The saturation field of the spin-1 Heisenberg bond-alternating chain with single-ion anisotropy and biquadratic exchange

Each cell n ∈ ℤ has spins aₙ and bₙ of length 1 (ħ = 1), and

H = H₀ − h Sᶻ_total, with H₀ = Σₙ [aₙ·bₙ + 0.25 bₙ·aₙ₊₁ − 0.25 [(aᶻₙ)² + (bᶻₙ)²] − 0.5 (aₙ·bₙ)²].

Bracket h_sat, the least h at which the polarized state is a ground state.

Bounds and percentage ranges are rounded outwards (lower ends down, upper ends up). Excesses come from the printed numbers.

The polarized state has ⟨H₀⟩ = 1 + 0.25 × 1 − 2 × 0.25 × 1 − 0.5 × 1 = 0.25 per cell. A magnon (one spin lowered by a step) of momentum k costs an eigenvalue of h + T, where the Hermitian matrix T has

T_aa = −1, T_bb = −1, T_ab = 1 + 0.25 e^(−ik).

With u = cos k, det(h + T) = h² − 2h − 0.5u − 0.0625. This is (h − 2.25)(h + 0.25) at k = 0 and (h − 1.75)(h − 0.25) at k = π. Over all k, the largest root in h occurs at k = 0. Below it a magnon lowers the energy, so h_sat ≥ h₁ = 2.25, where det(h + T) = −0.5(u − 1).

N magnons that change H₀ by E prove h_sat ≥ −E/N. A site named twice is lowered twice. On Bloch sums of the magnon pairs a₁a₁, a₁b₁, b₁b₁ and b₁a₂ with momentum 0, H₀ changes by [[−3, 1.5, −0.5, 0.25], [1.5, −1.5, 1.5, 0], [−0.5, 1.5, −3, 0.25], [0.25, 0, 0.25, −1.75]], with lowest level at most −4.8738, so h_sat ≥ 2.4369, above h₁. Each row below limits the span from the first magnon to the last, in sites ordered a₁, b₁, a₂, …, which cramps the larger N.

N | greatest span | states | momentum | mean span | h_sat ≥ | above h₁?
2 | 48 | 98 | 0 | 0.4 | 2.4708 | yes
3 | 24 | 648 | 0 | 9.6 | 2.3961 | yes
4 | 12 | 860 | 0 | 7.1 | 2.4668 | yes
5 | 8 | 756 | 0 | 6.2 | 2.3881 | yes
6 | 6 | 432 | 0 | 4.5 | 2.3595 | yes

The two magnons favour a₁a₁ (32%), b₁b₁ (32%) and a₁b₁ (27%), with the rest spread over other configurations.

From above, H is the sum of the translates of

K = a₁·b₁ + (1/4) b₁·a₂ − (1/8) [(aᶻ₁)² + (aᶻ₂)²] − (1/4) (bᶻ₁)² − (1/2) (a₁·b₁)² − h[(1/2) (aᶻ₁ + aᶻ₂) + bᶻ₁],

whose polarized state lies below all its states with 1, 2, 3 and 4 magnons beyond h ≈ 2.856, 3.459, 2.466 and 2.025 respectively (no larger number needs more than the highest of these), so h_sat ≤ 3.459. Longer runs of sites, and added terms that cancel between translates, give these upper bounds:

best cluster tried of each length | equal shares | best terms added | excess over 2.4708 | time
a₁b₁a₂ | 3.459 | 2.505 | 1.4% | 0.07 s
a₁…b₂ | 2.564 | 2.495 | 0.98% | 0.1 s
a₁…a₃ | 3.120 | 2.4801 | 0.38% | 0.2 s
a₁…b₃ | 2.609 | 2.4772 | 0.26% | 1 s

So 2.4708 ≤ h_sat ≤ 2.4772, which exceeds h₁ by 9.8 to 10.1%. The lower bound comes from the row with N = 2 and greatest span 48, and the upper from the row a₁…b₃, by separate certificates that are not printed.

With coupling g on (aₙ·bₙ)², and 2, 3 and 4 magnons kept within spans of only 32, 16 and 10 sites, which can understate or hide their binding:

g | h₁ | reached at | from 2 to 4 magnons | best upper bound on a₁…b₃
−0.25 | 2.25 | k = 0 | not needed | 2.2501
−0.75 | 2.25 | k = 0 | 2.8258 (N = 2) | 2.8277
−1 | 2.25 | k = 0 | 3.1922 (N = 2) | 3.1931
−1.5 | 2.25 | k = 0 | 3.9340 (N = 2) | 3.9344
−2 | 2.25 | k = 0 | 4.6800 (N = 2) | 4.6801